Casimir bounds for Mn₁₂ as a 12-site fragment of the face-centred cubic lattice

Sites 1, 2, 3, 10, 11, 12 are Mn⁴⁺ (s = 3/2); sites 4…9 are Mn³⁺ (s = 2). H = Σ J Sᵢ·Sⱼ over 18 bonds (model values, cm⁻¹):
J = 40 on 2–4, 3–4, 3–7, 6–10, 9–10, 9–11
J = 20 on 4–5, 4–6, 4–7, 5–7, 6–8, 6–9, 7–9, 8–9
J = −20 on 1–2, 2–3, 10–11, 11–12
Bound E₀, the lowest of its 6.4×10⁷ energies, by splitting H into solvable pieces.

Bounds, including those in the coupled state's steps, are rounded outwards (lower ones down, upper ones up). Gaps, the slack and its shares come from the printed numbers.

If H is a sum of pieces, E₀ is at least the sum of their lowest eigenvalues. S(A) sums the spins on the sites A, so S(A)² = Σ s(s+1) + 2Σ Sᵢ·Sⱼ. Two such spins of sizes a and b, coupled to c (written a ⊗ b → c), have S(A)·S(B) = [c(c+1) − a(a+1) − b(b+1)]/2. Images are under (1 12)(2 11)(3 10)(4 9)(5 8)(6 7).

Minimizing each bond, E₀ ≥ −4×20×(3/2)×(3/2) − 6×40×(3/2)×(2 + 1) − 8×20×2×(2 + 1) = −2220. That would need S₄·S(2,3,5,6,7) = −2×4.5 − 3×6 = −27, below its minimum −20.

A star is a site with some of its neighbours. A linear program shares the couplings among stars:
  20 S₄·S(2,3,5,7) ≥ −20×2×(7 + 1) = −320; likewise S₉·S(6,8,10,11)
  20 S₆·S(4,8,10) ≥ −20×2×(11/2 + 1) = −260; likewise S₇·S(3,5,9)
  20 S₃·S(4,7) ≥ −20×(3/2)×(4 + 1) = −150; likewise S₁₀·S(6,9)
  −20 S₁·S₂ ≥ −20×(3/2)×(3/2) = −45; likewise S₁₁·S₁₂
  −20 S₂·S₃ ≥ −20×(3/2)×(3/2) = −45; likewise S₁₀·S₁₁
  20 S₂·S₄ ≥ −20×(3/2)×(2 + 1) = −90; likewise S₉·S₁₁
Pairs in several pieces get their full J: 2×20 = 40 on 2–4, 3–4, 3–7 (and pairs equivalent by symmetry). So E₀ ≥ −2×320 − 2×260 − 2×150 − 2×45 − 2×45 − 2×90 = −1820. No weights do better: ⟨Sᵢ·Sⱼ⟩ = 2.25 on 1–2, 2–3, 10–11, 11–12; −4.5 on 2–4, 3–7, 4–5, 5–7, 6–8, 6–10, 8–9, 9–11; −3 on 3–4, 9–10; −4 on 4–6, 4–7, 6–9, 7–9 obeys all such inequalities at this energy. But it makes S(3,4,7)² = 15.75 + 2×(−3 − 4.5 − 4) = −7.25, below its minimum 0.75.

Adding triangles:
  20 S₄·S(2,3,5) ≥ −20×2×(5 + 1) = −240; likewise S₉·S(8,10,11)
  20 S₆·S(4,8,10) ≥ −20×2×(11/2 + 1) = −260; likewise S₇·S(3,5,9)
  10 S(3,4,7)² ≥ 10×(1/2)×(3/2) = 7.5; likewise S(6,9,10)²
  −20 S₁·S₂ ≥ −20×(3/2)×(3/2) = −45; likewise S₁₁·S₁₂
  −20 S₂·S₃ ≥ −20×(3/2)×(3/2) = −45; likewise S₁₀·S₁₁
  20 S₂·S₄ ≥ −20×(3/2)×(2 + 1) = −90; likewise S₉·S₁₁
Pairs in several pieces get their full J: 2×20 = 40 on 2–4, 3–4, 3–7 (and pairs equivalent by symmetry). Subtract the squares' s(s+1) terms, 40×6 + 20×3.75 = 315. So E₀ ≥ −2×240 − 2×260 + 2×7.5 − 2×45 − 2×45 − 2×90 − 315 = −1660. Bicliques such as S(2,7)·S(3,4) gain nothing.

S(A)², S(B)² and S(A)·S(B) commute, so mixed pieces are solvable too, bonded or not:
  20 S₄·S(2,3,5,7) + 5 S(2,3,5,7)² is least at 2 ⊗ 4 → 2: 20×(−10) + 5×20 = −100 [2 images]
  −10 S₂·S(3,5,7) + 5 S(3,5,7)² is least at 3/2 ⊗ 3/2 → 3: −10×2.25 + 5×3.75 = −3.75 [2 images]
  20 S₄·S(2,3,6) ≥ −20×2×(5 + 1) = −240; likewise S₉·S(7,10,11)
  −20 S₁·S₂ ≥ −20×(3/2)×(3/2) = −45; likewise S₁₁·S₁₂
  −20 S₂·S₃ ≥ −20×(3/2)×(3/2) = −45; likewise S₁₀·S₁₁
  −20 S₃·S₅ ≥ −20×(3/2)×2 = −60; likewise S₈·S₁₀
  20 S₃·S₇ ≥ −20×(3/2)×(2 + 1) = −90; likewise S₆·S₁₀
Pairs in several pieces get their full J: 10 − 10 − 20 = −20 on 2–3; 2×20 = 40 on 2–4, 3–4; 10 − 10 = 0 on 2–5, 2–7; 2×10 − 20 = 0 on 3–5; 20 + 2×10 = 40 on 3–7; 2×10 = 20 on 5–7 (and pairs equivalent by symmetry). Subtract the squares' s(s+1) terms, 40×6 + 30×3.75 = 352.5. So E₀ ≥ −2×100 − 2×3.75 − 2×240 − 2×45 − 2×45 − 2×60 − 2×90 − 352.5 = −1520.

Any state's mean energy bounds E₀ from above. A collinear state with 4, 7, 8, 10, 11, 12 down frustrates 4–7, 6–9 and gives −6×120 − 6×80 − 4×45 + 2×80 = −1220. In a coupled state Sᵢ acts as gᵢS(A) (projection theorem), with g = 1 at first. Joining A to B adds the energy K times the product S(A)·S(B), where K = Σ J gᵢgⱼ over the bonds between them:
  Align S(2,3,5,6) to 7: g = 3/14 for s = 3/2 and 2/7 for s = 2, inner bonds −20×2.25 = −45.
  Align S(7,8,10,11) to 7: g = 3/14 for s = 3/2 and 2/7 for s = 2, inner bonds −20×2.25 = −45.
  S(7,8,10,11) with S₉, 7 ⊗ 2 → 5: product (30 − 56 − 6)/2 = −16, K = 2×20×(2/7) + 2×40×(3/14) = 200/7, energy −3200/7; g scales by (56 − 16)/30 = 4/3 and −1/3.
  S(2,3,5,6) with S₄, 7 ⊗ 2 → 5: product (30 − 56 − 6)/2 = −16, K = 2×40×(3/14) + 2×20×(2/7) = 200/7, energy −3200/7; g scales by (56 − 16)/30 = 4/3 and −1/3.
  S(7…11) with S₁₂, 5 ⊗ 3/2 → 13/2: product (48.75 − 30 − 3.75)/2 = 7.5, K = −20×(2/7) = −40/7, energy −300/7; g scales by (30 + 7.5)/48.75 = 10/13 and 3/13.
  S₁ with S(2…6), 3/2 ⊗ 5 → 13/2: product (48.75 − 3.75 − 30)/2 = 7.5, K = −20×(2/7) = −40/7, energy −300/7; g scales by (3.75 + 7.5)/48.75 = 3/13 and 10/13.
  S(1…6) with S(7…12), 13/2 ⊗ 13/2 → 0: product (0 − 48.75 − 48.75)/2 = −48.75, K = 2×40×(20/91)×(80/273) + 2×20×(−10/39)×(80/273) + 2×20×(80/273)×(80/273) > 5.5817, energy < −272.10.
So E₀ ≤ −2×45 − 2×3200/7 − 2×300/7 − 272.10 = −1362.1, with S = 0.

method | certified E₀ | relative gap to −1411.3
18 bonds | ≥ −2220.0 | 57%
+ 92 stars | ≥ −1820.0 | 29%
+ 6 triangles | ≥ −1660.0 | 18%
+ 5 bicliques | ≥ −1660.0 | 18%
14 pieces as above | ≥ −1520.0 | 7.7%
best mixed pieces found on pairs, ≤ 6 connected sites, stars or bicliques (0.6 s) | ≥ −1500.1 | 6.3%
SDP, ⟨O†O⟩ ≥ 0 for O linear in the spins (36 moments, <0.1 s) | ≥ −1918.5 | 36%
SDP, O quadratic (1167 moments, 2 s) | ≥ −1414.7 | 0.24%
collinear | ≤ −1220.0 | 14%
coupled | ≤ −1362.1 | 3.5%
matrix-product state (80 multiplets kept, S = 0, 2 s) | ≤ −1411.3 | 0

Uncertified ⟨Sᵢ·Sⱼ⟩, averaged over images, in the matrix-product state (coupled state in brackets): 2.09 (2.14) on 1–2, 2.14 (2.25) on 2–3, −3.76 (−3.43) on 2–4, −3.42 (−3.43) on 3–4, −3.64 (−3.14) on 3–7, −4.18 (−4.57) on 4–5, −4.05 (−4.57) on 4–6, 3.63 (3.66) on 4–7, −4.81 (−4.19) on 5–7. The last split's slack, −1411.3 + 1520 = 108.7, divides among its pieces by how far their means in that state (from unrounded correlations) exceed their minima:
piece | mean | minimum | share with images
20 S₃·S₇ | −72.9 | −90 | 31%
20 S₄·S(2,3,6) | −224.6 | −240 | 28%
20 S₄·S(2,3,5,7) + 5 S(2,3,5,7)² | −89.5 | −100 | 19%
−10 S₂·S(3,5,7) + 5 S(3,5,7)² | 1.7 | −3.75 | 10%
−20 S₁·S₂ | −41.9 | −45 | 6%
−20 S₂·S₃ | −42.9 | −45 | 4%
−20 S₃·S₅ | −59.46 | −60 | 1%
Rounding makes the shares total 99%.